Beyond T2 with three-electron density matrices: chlorosilylene (HSiCl), (8e, 7o)

The model geometry is Cs, with these bond lengths in Å: Si–Cl 2.09; Si–H 1.54. Angle: H–Si–Cl 95°. H is the Coulomb Hamiltonian of 8 electrons in the 7 natural orbitals of a ¹A′ CASSCF/def2-SVP solution, with 12 inner orbitals (10 a′, 2 a″) kept full. This finite model is defined by its integrals in double precision, and its lower bounds say nothing about the continuum.

Orbitals (Cs labels; main atomic weights):
1 (a″): Cl 3pπ
2 (a′): σ(Si–Cl); Cl 3p 63%, Si 3s 18%
3 (a′): σ(Si–H); H 1s 48%, Si 3p 29%
4 (a′): on Si; Si 3s 55%, Si 3p 40%
5 (a″): Si 3pπ
6 (a′): σ*(Si–H); H 1s 42%, Si 3p 41%
7 (a′): σ*(Si–Cl); Si 3p 54%, Cl 3p 19%, non-valence 17%

The determinant Φ with occupations |2222000⟩ lies at −748.7660 hartree. E is H's lowest singlet eigenvalue, in millihartree (mEh) from there, and −E will be called the correlation energy. How much of the gap that the two-electron conditions leave do the four three-electron conditions close, and which of them matter?

Energy bounds are rounded outwards (lower ones down, upper ones up). The gaps and percentages that follow come from the printed numbers.

⟨H⟩ is linear in the one- and two-electron density matrices (the moments), so its minimum under conditions that every state obeys is a lower bound, here certified in interval arithmetic. The minimizing moments are called the optimum. With annihilators a, occupations n = a†a and their total N, ⟨B†B⟩ ≥ 0 for any linear combination B of monomials aa (D), a†a† (Q) or a†a (G). For aaa (T1) or a†aa (T2), the three-electron terms cancel in ⟨B†B + BB†⟩ ≥ 0. The moments are spin-invariant, and obey the sum rules ⟨X(N − 8)⟩ = ⟨XS_z⟩ = 0 for X = 1 or a†a.

Full CI (260 ¹A′ functions) gives a state Ψ with the leading weights |2222000⟩ 0.940, |2220200⟩ 0.036, |2202020⟩ 0.0066, |2022002⟩ 0.0034, |1122101⟩ 0.0020, |2211020⟩ 0.0016. Ψ proves E ≤ −48.1846 and is numerically exact, so a lower bound's gap to that is its own slack. With two-electron moments alone:
conditions | E ≥ | gap | gap over −E | seconds
DQG | −51.97 | 3.7854 | 7.9% | 0.2
DQG+T1 | −49.243 | 1.0584 | 2.2% | 0.4
DQG+T1+T2 | −48.2322 | 0.0476 | 0.099% | 2.3

T1 and T2 each ask only that a sum of two squares be positive. With three-electron moments as further unknowns, each square can be held positive alone: ⟨B†B⟩ ≥ 0 for B of type aaa (D3) and a†a†a† (Q3), which add up to T1, and a†aa (E3) and a†a†a (F3), which add up to T2. The sum rules, now also with X = a†a†aa, tie the 56 electron triples to the 28 pairs. The unknowns grow from 365 to 3,903, and the new conditions are matrices of these sizes, by spatial symmetry.
operators | a′ | a″
D3, Q3, spin 1/2 | 60 | 52
D3, Q3, spin 3/2 | 15 | 20
E3, F3, spin 1/2 | 185 | 158
E3, F3, spin 3/2 | 75 | 72

Each line below adds some of them to DQG+T1+T2. An eigenvalue is the least value of a condition's mean square over B with coefficients of norm 1, and the last column has those below −10⁻⁵ of the conditions left out, at the optimum found. That optimum is uncertified. Its three-electron moments do not enter ⟨H⟩ and need not be unique, so one violated inequality can sometimes be mended at no cost, even where the whole condition cannot.
added | E ≥ | gap over −E | share of the DQG+T1+T2 gap closed | seconds | eigenvalues
D3 and Q3 | −48.2312 | 0.097% | 2.1% | 54 | E3 −0.00053, F3 −0.00068
E3 | −48.2120 | 0.057% | 42% | 51 | Q3 −0.00028, F3 −0.00039
F3 | −48.1945 | 0.021% | 79% | 48 | D3 −0.00009, E3 −0.00013
E3 and F3 | −48.1869 | 0.0048% | 95% | 55 | –
all four | −48.1867 | 0.0044% | 96% | 62 | –

With D3 and Q3, the optimum violates F3, for example on orbitals 4 [on Si], 6 [σ*(Si–H)] and 7 [σ*(Si–Cl)]. Take B₁ = a†₄↑a†₆↑a₆↓ and B₂ = a†₄↑a†₇↑a₇↓.
rounded mean of | Ψ | optimum
B₁†B₁ = (1−n₄↑)(1−n₆↑)n₆↓ = n₆↓ − n₄↑n₆↓ − n₆↑n₆↓ + n₄↑n₆↑n₆↓ | 0.00012 | 0.00006
B₂†B₂ = (1−n₄↑)(1−n₇↑)n₇↓ | 0.00011 | 0.00005
B₁†B₂ = (1−n₄↑)a†₆↓a†₇↑a₇↓a₆↑ | −0.00011 | −0.00012
In the last column the cross term's size exceeds the Cauchy–Schwarz limit √(0.00006×0.00005) = 0.00005. For B = B₁ + B₂, ⟨B†B⟩ = 0.00006 + 0.00005 − 2×0.00012 = −0.00013, against 0.00001 in Ψ. T2 lets this pass, because the optimum's ⟨BB†⟩ is about 0.0018, which makes up for it. Imposing this 2×2 block alone gains next to nothing.

With E3, the optimum violates F3, for example on orbitals 1 [Cl 3pπ], 2 [σ(Si–Cl)], 3 [σ(Si–H)] and 4 [on Si]. Take B₁ = a†₁↑a†₂↑a₂↓, B₂ = a†₂↑a†₄↑a₁↓ and B₃ = a†₁↑a†₃↑a₂↓.
rounded mean of | Ψ | optimum
B₁†B₁ = (1−n₁↑)(1−n₂↑)n₂↓ = n₂↓ − n₁↑n₂↓ − n₂↑n₂↓ + n₁↑n₂↑n₂↓ | 0.000499 | 0.000462
B₂†B₂ = n₁↓(1−n₂↑)(1−n₄↑) | 0.000277 | 0.000276
B₃†B₃ = (1−n₁↑)n₂↓(1−n₃↑) | 0.000241 | 0.000254
B₁†B₂ = −(1−n₂↑)a†₂↓a†₄↑a₁↓a₁↑ | −0.000018 | −0.000059
B₁†B₃ = −(1−n₁↑)n₂↓a†₃↑a₂↑ | 0.000324 | 0.000333
B₂†B₃ = a†₁↓a₄↑a₂↑a†₁↑a†₃↑a₂↓ = a†₁↑a†₁↓a†₃↑a₄↑a₂↓a₂↑ | −0.000009 | 0.000123
For B = B₁ + B₂ − 2B₃, the last column gives ⟨B†B⟩ = 0.000462 + 0.000276 + 4×0.000254 − 2×0.000059 − 4×0.000333 − 4×0.000123 = −0.000188, against 0.000444 in Ψ. T2 lets this pass, because the optimum's ⟨BB†⟩ is about 0.031, which makes up for it. Imposing this 3×3 block alone gains next to nothing.

The optima can be compared with Ψ. In this selection, n with no arrow counts both spins.
rounded mean of | Ψ | all four | DQG+T1+T2 | DQG
n₁ | 1.995 | 1.995 | 1.995 | 1.992
n₂ | 1.985 | 1.985 | 1.985 | 1.982
n₃ | 1.978 | 1.978 | 1.978 | 1.977
n₄ | 1.921 | 1.921 | 1.921 | 1.914
n₅ | 0.079 | 0.079 | 0.079 | 0.088
n₆ | 0.023 | 0.023 | 0.024 | 0.025
n₇ | 0.018 | 0.018 | 0.019 | 0.022
a†₅↑a†₅↓a₄↓a₄↑ | −0.186 | −0.186 | −0.187 | −0.192
a†₆↑a†₆↓a₃↓a₃↑ | −0.083 | −0.083 | −0.083 | −0.084
a†₇↑a†₇↓a₂↓a₂↑ | −0.060 | −0.060 | −0.060 | −0.067

So −48.1867 ≤ E ≤ −48.1846. The three-electron conditions divide the gap by about 0.0476/0.0021 = 23, for 27 times the run time.